Lowest level of a polyomino of 13 squares with free and hard walls

· · A · ·
· B C · ·
D E F G ·
H I J K L
· · · M ·

In the union of these 13 unit squares, a particle has the energy ∫|∇ψ|² + ∮αψ², so that ∂ψ/∂n + αψ = 0 on the boundary. Here α = ∞ (hard, ψ = 0) along the top of B and the top of G; and α = 0 (free, or Neumann) on every other wall. Bound the lowest eigenvalue λ, in the continuum. Then bound the probabilities of some well-occupied squares.

Bounds, including those on probabilities, are rounded outwards (lower ones down, upper ones up). Gaps and the probabilities' ranges come from the printed bounds.

Along a straight run of squares, the energy per unit probability is at least the lowest level of an interval with the same length and end coefficients.

direction | runs | length | α at the ends | level ≥
along x | A, M | 1 | 0, 0 | 0
along x | BC | 2 | 0, 0 | 0
along x | DEFG | 4 | 0, 0 | 0
along x | HIJKL | 5 | 0, 0 | 0
along y | ACFJ | 4 | 0, 0 | 0
along y | BEI, GKM | 3 | 0, ∞ | 0.274
along y | DH | 2 | 0, 0 | 0
along y | L | 1 | 0, 0 | 0

No square's two runs are cheaper than A's, so slicing gives only λ ≥ 0.

From above, try a piecewise bilinear ψ with these corner values:

 ·  ·  2  1  ·  ·
 ·  0  0  3  ·  ·
16 11  7  0  0  ·
17 16 13 12 13 18
18 17 16 17 18 17
 ·  ·  · 20 20  ·

Summed over A to M, ∫|∇ψ|² = (22 + 526 + 148 + 124 + 256 + 618 + 940 + 12 + 52 + 100 + 156 + 84 + 40)/6 = 513 and ∫ψ² = (88 + 988 + 274 + 8158 + 5098 + 2604 + 1876 + 10410 + 8674 + 7618 + 8178 + 9834 + 12676)/36 = 6373/3. So λ ≤ 1539/6373 ≤ 0.2415.

Hersch's method gives each shared edge its own number p, and adds p∫ψ² over that edge to the energy on one side and −p∫ψ² on the other, which changes nothing in total. Each square then separates into intervals with these Robin coefficients at their ends (α at walls), and λ is at least the lowest square's level. The table gives each interval's two coefficients and its ground state, with rounded constants and coordinates measured within the square, and adds up the exact levels, each rounded down.

square | x ends: ground state | y ends: ground state | level ≥
A | (0, 0): 1 | (0.17, 0): cos(0.401(1−y)) | 0.160
B | (0, −0.6): cosh(0.861x) | (−0.68, ∞): sin(0.949(1−y)) | −0.742 + 0.900 = 0.158
C | (0.6, 0): cos(0.705(1−x)) | (−0.16, −0.17): cosh(0.582y − 0.28) | 0.497 − 0.340 = 0.157
D | (0, 0.27): cos(0.497x) | (−0.08, 0): cosh(0.287(1−y)) | 0.247 − 0.083 = 0.164
E | (−0.27, 0.08): cosh(0.475(1−x) + 0.17) | (−0.13, 0.68): cos(0.623y + 0.21) | −0.226 + 0.388 = 0.162
F | (−0.08, 0.64): cos(0.653x + 0.12) | (−0.35, 0.16): cosh(0.512(1−y) + 0.32) | 0.426 − 0.263 = 0.163
G | (−0.64, 0): cosh(0.896(1−x)) | (−0.65, ∞): sin(0.990(1−y)) | −0.803 + 0.979 = 0.176
H | (0, 0.08): cos(0.279x) | (0, 0.08): cos(0.279y) | 0.077 + 0.077 = 0.154
I | (−0.08, 0.13): cos(0.197x + 0.39) | (0, 0.13): cos(0.353y) | 0.038 + 0.124 = 0.162
J | (−0.13, −0.02): cosh(0.394(1−x) − 0.051) | (0, 0.35): cos(0.559y) | −0.156 + 0.312 = 0.156
K | (0.02, −0.17): cosh(0.402x + 0.050) | (−0.17, 0.65): cos(0.564y + 0.29) | −0.162 + 0.317 = 0.155
L | (0.17, 0): cos(0.401(1−x)) | (0, 0): 1 | 0.160
M | (0, 0): 1 | (0, 0.17): cos(0.401y) | 0.160

Hence λ ≥ 0.154, set by H. Subdividing tightens this. Each row below uses the optimal p on its grid for the lower bound, and Rayleigh–Ritz with piecewise biquadratic functions for the upper one. Graded parts grow as 1:3:5:… from both ends.

parts per side | numbers p | functions | lower | upper | gap/upper | time
1 | 16 | 67 | 0.160 | 0.219 | 27% | 6 ms
2 equal | 84 | 239 | 0.180 | 0.214 | 16% | 20 ms
4 graded | 376 | 895 | 0.195 | 0.209 | 6.7% | 40 ms
8 graded | 1584 | 3455 | 0.2013 | 0.2068 | 2.7% | 0.1 s
16 graded | 6496 | 13567 | 0.2038 | 0.2060 | 1.1% | 0.6 s

Add a potential ±v where the ground state has probability P. As a trial state it gives λ(±v) ≤ λ ± vP, so with λ ≤ 0.2060, Hersch's lower bounds on λ(+v) and λ(−v) confine P.

place | v | λ(+v) ≥ | λ(−v) ≥ | proved range of P | best trial state
M | 0.1 | 0.2165 | 0.1863 | 10.5% to 19.7% | 15.2%
H | 0.2 | 0.2257 | 0.1715 | 9.8% to 17.3% | 13.4%
L | 0.2 | 0.2235 | 0.1703 | 8.7% to 17.9% | 13.0%
I | 0.2 | 0.2237 | 0.1789 | 8.8% to 13.6% | 11.2%